Glauber dynamics of the Ising ferromagnet in a field on the honeycomb lattice

Every site of the honeycomb lattice (each site has 3 neighbours) has a spin + or −. A configuration's weight has a factor 2 per bond with equal spins and 3 per +. At rate 1 each site is redrawn given the rest. Bound the generator's least nonzero decay rate Δ, for all large periodic systems whose sides are multiples of 6 cells.

All bounds and ranges are rounded outwards (lower limits down, upper ones up). The percentage width comes from the printed bounds.

Dobrushin's bound. A one-site difference between two coupled copies heals at rate 1. It spreads to a neighbour no faster than its influence, the total variation by which it changes that neighbour's law. So Δ ≥ 1 − Σ influence. Throughout, outside neighbours are treated as independent, even if shared or adjacent, which only adds cases. A site's law, as one neighbour (the partner) changes, with one row for each value of its odds:
other neighbours | odds +:− without the partner | P(+) if the partner is +, − | influence
++ | 12:1 | 24/25, 6/7 | 18/175
+− | 3:1 | 6/7, 3/5 | 9/35
−− | 3:4 | 3/5, 3/11 | 18/55
Here 1 − (3·18/55) gives Δ ≥ 1/55.

Pairs. Minus the generator is a sum H of projectors hₓ = 1 − (conditional average over site x), which commute unless adjacent, so H² ≥ H + Σ{h,h′} over bonds. Also {h,h′} ≥ −c(h + h′), with c the two sites' maximal correlation given the rest. The largest distinct values:
their odds without each other | joint weights | c²
3:4, 3:4 | [[9,6], [6,16]] | 108²/(15·22·15·22) = 324/3025
So the largest c equals the largest influence, and this gains nothing on Dobrushin.

The coefficient of h may depend on the other sites, which h leaves alone. An exact check shows {h,h′} + ah + a′h′ ≥ 0 with these a, listed by the site's odds without its partner, for partner +, −:
12:1 → 0.25, 0.01; 3:1 → 0.37, 0.13; 3:4 → 0.49, 0.25
Over its bonds, a site's a add up to 3·0.25 = 0.75 amid +++; 0.01 + 2·0.37 = 0.75 amid ++−; 2·0.13 + 0.49 = 0.75 amid +−−; 3·0.25 = 0.75 amid −−−. The largest possible sum is 0.75, so Δ ≥ 0.25.

Clusters. A semidefinite program shares the products in H² among the bonds and the connected sets of k sites, so that each set's Σb{h,h′} + Σah is ≥ 0 for every boundary. Then Δ ≥ 1 − Σa, summed over the sets that contain a site.
k | shapes | boundary cases | Δ ≥ (each a constant) | Δ ≥ (each a depends on the neighbours) | unknowns in the latter | seconds
2 | 1 | 6 | 0.0181 | 0.263 | 6 | 0.01
3 | 1 | 18 | 0.0681 | 0.365 | 20 | 0.04
4 | 2 | 37 | 0.165 | 0.502 | 36 | 0.2
5 | 2 | 84 | 0.197 | 0.519 | 65 | 2
Without the positive products of non-neighbours, k = 5 gives 0.300.

Upper bound. Δ ≤ ⟨H²⟩/⟨H⟩ for any test function. Take Σεₓuₓ, with u = 1, −1 on +, − and ε of one sign. With dₓ = hₓuₓ, the ratio is 1 + 2Σ_bonds Re(ε*ε′)⟨dd′⟩/Σ_sites |ε|²⟨d²⟩. Each average lies between its extremes over all boundary conditions of a surrounding patch:
patch | ⟨d²⟩ | ⟨dd′⟩ | Δ ≤
6 sites (<0.01 s) | 0.204 to 0.561 | −0.133 to −0.024 | 0.872
10 sites (0.01 s) | 0.212 to 0.366 | −0.0798 to −0.0254 | 0.792
14 sites (0.01 s) | 0.214 to 0.27 | −0.0449 to −0.0265 | 0.706
20 sites (0.3 s) | 0.215 to 0.238 | −0.0338 to −0.0267 | 0.664
Per cell, the last is 1 + (−6·0.0267)/(2·0.238). So 0.519 ≤ Δ ≤ 0.664, a width of 22% of the upper bound.